Two-electron density-matrix bounds for BeBH, (6e, 9o)

The model geometry is Cs, with these bond lengths in Å: Be–B 1.92; B–H 1.22. Angle: H–B–Be 121°. H is the Coulomb Hamiltonian of 6 electrons in the 9 natural orbitals of a ¹A′ CASSCF/6-31G solution, with 2 inner orbitals (2 a′) kept full. This finite model is defined by its integrals in double precision, and its lower bounds say nothing about the continuum.

Orbitals (Cs labels; main atomic weights):
1 (a′): σ(B–H); H 1s 49%, B 2p 34%
2 (a′): σ(Be–B); B 2s 42%, B 2p 28%, Be 2s 25%
3 (a′): mixed; Be 2s 40%, B 2p 32%
4 (a′): nonbonding; B 2p 54%, Be 2p 25%
5 (a″): π(Be–B); B 2p 62%, Be 2p 37%
6 (a′): σ*(B–H); Be 2p 46%, H 1s 28%
7 (a′): mixed; Be 2p 44%, B 2p 25%
8 (a″): π*(Be–B); Be 2p 63%, B 2p 37%
9 (a′): σ*(Be–B); Be 2p 64%, B 2p 13%

The determinant Φ with occupations |222000000⟩ lies at −39.6717 hartree. E is H's lowest singlet eigenvalue, in millihartree (mEh) from there, and −E will be called the correlation energy. How closely does each positivity condition bound E, and what does it forbid?

Energy bounds are rounded outwards (lower ones down, upper ones up). The gaps and percentages that follow come from the printed numbers, and are rounded down where marked ≥.

⟨H⟩ is linear in the one- and two-electron density matrices (the moments), so its minimum under conditions that every state obeys is a lower bound, here certified in interval arithmetic. The minimizing moments are called the optimum. With annihilators a, occupations n = a†a and their total N, ⟨B†B⟩ ≥ 0 for any linear combination B of monomials aa (D), a†a† (Q) or a†a (G). For aaa (T1) or a†aa (T2), the three-electron terms cancel in ⟨B†B + BB†⟩ ≥ 0. The moments are spin-invariant, and obey the sum rules ⟨X(N − 6)⟩ = ⟨XS_z⟩ = 0 for X = 1 or a†a. So the 6 electrons form 6 singlet and 9 triplet pairs, and the 12 holes 21 and 45. The 990 distinct moments fill blocks of these sizes.
operators | A′ | A″
D, Q, spin 0 | 31 | 14
D, Q, spin 1 | 22 | 14
G, spin 0 | 53 | 28
G, spin 1 | 53 | 28
T1, spin 1/2 | 140 | 100
T1, spin 3/2 | 42 | 42
T2, spin 1/2 | 427 | 302
T2, spin 3/2 | 182 | 142

H couples Φ by V = 119 mEh to a function with occupations |220200000⟩ that lies Δ = 140 above it, so those two alone reach about Δ/2 − √(V² + Δ²/4) = −68. Full CI (1,316 ¹A′ functions) gives a state Ψ with the leading weights |222000000⟩ 0.736, |220200000⟩ 0.195, |211010010⟩ 0.0099, |220020000⟩ 0.0095, |202020000⟩ 0.0055, |022001100⟩ 0.0025 and occupations 1.973, 1.943, 1.538, 0.417, 0.051, 0.026, 0.019, 0.019, 0.015. Ψ proves E ≤ −121.715 and is numerically exact, so a lower bound's gap to that is its own slack. Among cheaper upper bounds, CISD (112 functions) gives −108.7, CISDT (408 functions) gives −112.4 and CISDTQ (897 functions) gives −121.42.

In the ladder, Pauli caps each spin orbital at one electron. An eigenvalue is the least value of a condition's mean square over B with coefficients of norm 1, and the last column has those below −10⁻⁵ of the next two conditions, at each optimum.
conditions | E ≥ | gap | gap over −E | seconds | eigenvalues
D | −1723 | 1601.285 | 1316% | 0.4 | Q −1.9, G −5.9
D+Pauli | −1196 | 1074.285 | 883% | 0.4 | Q −0.99, G −3.2
DQ | −580 | 458.285 | 377% | 0.3 | G −1.1, T1 −0.34
DG | −148.5 | 26.785 | 22% | 0.6 | Q −0.072, T1 −0.075
DQG | −142.9 | 21.185 | 17% | 0.6 | T1 −0.012, T2 −0.024
DQG+T1 | −137.72 | 16.005 | 13% | 1.4 | T2 −0.013
DQG+T2 | −122.931 | 1.216 | 1.0% | 12 | –
DQG+T1+T2 | −122.931 | 1.216 | 1.0% | 14 | –

D alone lets orbital 1 [σ(B–H)] hold 2.90 electrons, and Pauli closes 33% of the D gap.

The D+Pauli optimum violates Q, for example on orbital 1 [σ(B–H)]. For B = a†₁↑a†₁↓, B†B = (1−n₁↑)(1−n₁↓) = 1 − n₁↑ − n₁↓ + n₁↑n₁↓ has the mean 0.010 in Ψ, but −0.908 in that optimum. In all, Q closes 57% of the D+Pauli gap. Imposing this inequality alone gives E ≥ −968, or 37% of the gain from Q.

The DQ optimum violates G, for example on orbitals 5 [π(Be–B)] and 8 [π*(Be–B)]. Take B₁ = a†₈↓a₅↓ and B₂ = a†₅↑a₈↑.
rounded mean of | Ψ | DQ
B₁†B₁ = n₅↓(1−n₈↓) = n₅↓ − n₅↓n₈↓ | 0.025 | −0.095
B₂†B₂ = (1−n₅↑)n₈↑ = n₈↑ − n₅↑n₈↑ | 0.009 | −0.152
B₁†B₂ = a†₅↓a₈↓a†₅↑a₈↑ = a†₅↑a†₅↓a₈↓a₈↑ | 0.006 | −0.394
The last column's −0.152 for B₂ is already impossible, and the cross term makes it worse. For B = B₁ + B₂, ⟨B†B⟩ = −0.095 − 0.152 − 2×0.394 = −1.035, against 0.046 in Ψ. In all, G closes 95% of the DQ gap. Imposing this 2×2 block alone gives E ≥ −573, or 1.6% of the gain from G. All of G on these 2 orbitals gives E ≥ −570, or 2.3% of that gain.

The DG optimum violates Q, for example on orbitals 2 [σ(Be–B)], 3 [mixed] and 4 [nonbonding]. Take B₁ = a†₄↑a†₄↓, B₂ = a†₃↑a†₃↓ and B₃ = a†₂↑a†₂↓.
rounded mean of | Ψ | DG
B₁†B₁ = (1−n₄↑)(1−n₄↓) = 1 − n₄↑ − n₄↓ + n₄↑n₄↓ | 0.786 | 0.780
B₂†B₂ = (1−n₃↑)(1−n₃↓) = 1 − n₃↑ − n₃↓ + n₃↑n₃↓ | 0.220 | 0.228
B₃†B₃ = (1−n₂↑)(1−n₂↓) = 1 − n₂↑ − n₂↓ + n₂↑n₂↓ | 0.016 | 0.028
B₁†B₂ = a₄↓a₄↑a†₃↑a†₃↓ = a†₃↑a†₃↓a₄↓a₄↑ | −0.390 | −0.370
B₁†B₃ = a₄↓a₄↑a†₂↑a†₂↓ = a†₂↑a†₂↓a₄↓a₄↑ | −0.017 | −0.083
B₂†B₃ = a₃↓a₃↑a†₂↑a†₂↓ = a†₂↑a†₂↓a₃↓a₃↑ | 0.015 | −0.018
For B = B₁ + 2B₂ + 3B₃, the last column gives ⟨B†B⟩ = 0.780 + 4×0.228 + 9×0.028 − 4×0.370 − 6×0.083 − 12×0.018 = −0.250, against 0.328 in Ψ. In all, Q closes 21% of the DG gap. Imposing this 3×3 block alone gives E ≥ −148.3, or 3.6% of the gain from Q. All of Q on these 3 orbitals gives E ≥ −148.2, or 5.4% of that gain.

The DQG optimum violates T1, for example on orbitals 1 [σ(B–H)], 4 [nonbonding], 6 [σ*(B–H)] and 7 [mixed]. Take B₁ = a₇↑a₄↑a₁↑ and B₂ = a₆↑a₄↑a₁↑ (braces are anticommutators).
rounded mean of | Ψ | DQG
{B₁†, B₁} = n₁↑n₄↑n₇↑ + (1−n₁↑)(1−n₄↑)(1−n₇↑) = 1 − n₁↑ − n₄↑ − n₇↑ + n₁↑n₄↑ + n₁↑n₇↑ + n₄↑n₇↑ | 0.0069 | 0.0065
{B₂†, B₂} = n₁↑n₄↑n₆↑ + (1−n₁↑)(1−n₄↑)(1−n₆↑) | 0.0060 | 0.0024
{B₁†, B₂} = [n₁↑n₄↑ − (1−n₁↑)(1−n₄↑)]a†₇↑a₆↑ = −(1 − n₁↑ − n₄↑)a†₇↑a₆↑ | 0.0038 | 0.0048
In the last column the cross term's size exceeds the Cauchy–Schwarz limit √(0.0065×0.0024) = 0.0039. For B = B₁ − 2B₂, ⟨B†B + BB†⟩ = 0.0065 + 4×0.0024 − 4×0.0048 = −0.0031, against 0.0157 in Ψ. In all, T1 closes 24% of the DQG gap. Imposing this 2×2 block alone gains next to nothing. All of T1 on these 4 orbitals gains next to nothing.

The DQG optimum violates T2, for example on orbitals 2 [σ(Be–B)], 3 [mixed] and 4 [nonbonding]. Take B₁ = a†₂↓a₄↑a₂↑ and B₂ = a†₂↓a₃↑a₂↑.
rounded mean of | Ψ | DQG
{B₁†, B₁} = n₂↑(1−n₂↓)n₄↑ + (1−n₂↑)n₂↓(1−n₄↑) = n₂↓ − n₂↑n₂↓ + n₂↑n₄↑ − n₂↓n₄↑ | 0.0105 | 0.0075
{B₂†, B₂} = n₂↑(1−n₂↓)n₃↑ + (1−n₂↑)n₂↓(1−n₃↑) | 0.0055 | −0.0007
{B₁†, B₂} = [n₂↑(1−n₂↓) − (1−n₂↑)n₂↓]a†₄↑a₃↑ = (n₂↑ − n₂↓)a†₄↑a₃↑ | −0.0006 | 0.0050
The last column's −0.0007 for B₂ is already impossible, and the cross term makes it worse. For B = B₁ − 2B₂, ⟨B†B + BB†⟩ = 0.0075 − 4×0.0007 − 4×0.0050 = −0.0153, against 0.0349 in Ψ. In all, T2 closes 94% of the DQG gap. Imposing this 2×2 block alone gains next to nothing. All of T2 on these 3 orbitals gives E ≥ −142.7, or 1.0% of the gain from T2.

The DQG+T1 optimum violates T2, for example on orbitals 3 [mixed], 5 [π(Be–B)] and 8 [π*(Be–B)]. Take B₁ = a†₅↓a₅↑a₃↑ and B₂ = a†₈↓a₈↑a₃↑.
rounded mean of | Ψ | DQG+T1
{B₁†, B₁} = n₃↑n₅↑(1−n₅↓) + (1−n₃↑)(1−n₅↑)n₅↓ = n₅↓ + n₃↑n₅↑ − n₃↑n₅↓ − n₅↑n₅↓ | 0.0077 | 0.0120
{B₂†, B₂} = n₃↑n₈↑(1−n₈↓) + (1−n₃↑)(1−n₈↑)n₈↓ | 0.0045 | 0.0042
{B₁†, B₂} = [n₃↑ + (1−n₃↑)]a†₅↑a†₈↓a₈↑a₅↓ = a†₅↑a†₈↓a₈↑a₅↓ | −0.0058 | −0.0089
In the last column the cross term's size exceeds the Cauchy–Schwarz limit √(0.0120×0.0042) = 0.0071. For B = B₁ + 2B₂, ⟨B†B + BB†⟩ = 0.0120 + 4×0.0042 − 4×0.0089 = −0.0068, against 0.0025 in Ψ. In all, T2 closes 92% of the DQG+T1 gap. Imposing this 2×2 block alone gives E ≥ −137.65, or 0.5% of the gain from T2. All of T2 on these 3 orbitals gives E ≥ −137.65, or 0.5% of that gain.

The optima's moments, here and above, are uncertified. In this selection, n with no arrow counts both spins, and S is an orbital's spin.
rounded mean of | Ψ | DQG+T1+T2 | DQG+T1 | DQG | DQ
n₁ | 1.973 | 1.971 | 1.957 | 1.953 | 1.433
n₂ | 1.943 | 1.939 | 1.918 | 1.911 | 1.414
n₃ | 1.538 | 1.527 | 1.493 | 1.485 | 0.844
n₄ | 0.417 | 0.420 | 0.415 | 0.418 | 0.526
n₅ | 0.051 | 0.059 | 0.100 | 0.110 | 0.591
n₆ | 0.026 | 0.028 | 0.039 | 0.043 | 0.338
n₇ | 0.019 | 0.020 | 0.028 | 0.029 | 0.154
n₈ | 0.019 | 0.020 | 0.028 | 0.029 | 0.477
n₉ | 0.015 | 0.016 | 0.021 | 0.022 | 0.224
a†₄↑a†₄↓a₃↓a₃↑ | −0.390 | −0.388 | −0.374 | −0.373 | 0.032
a†₅↑a†₅↓a₃↓a₃↑ | −0.086 | −0.091 | −0.100 | −0.108 | 0.203
a†₅↑a†₅↓a₂↓a₂↑ | −0.086 | −0.088 | −0.106 | −0.125 | −0.317
S₂·S₃ | −0.011 | −0.012 | −0.014 | −0.012 | 0.000
S₅·S₈ | −0.009 | −0.009 | −0.013 | −0.014 | 0.285

So −122.931 ≤ E ≤ −121.715. CISD provably holds at least 108.7/142.9 ≥ 76.0% of the correlation energy by DQG, and 108.7/122.931 ≥ 88.4% by DQG+T1+T2.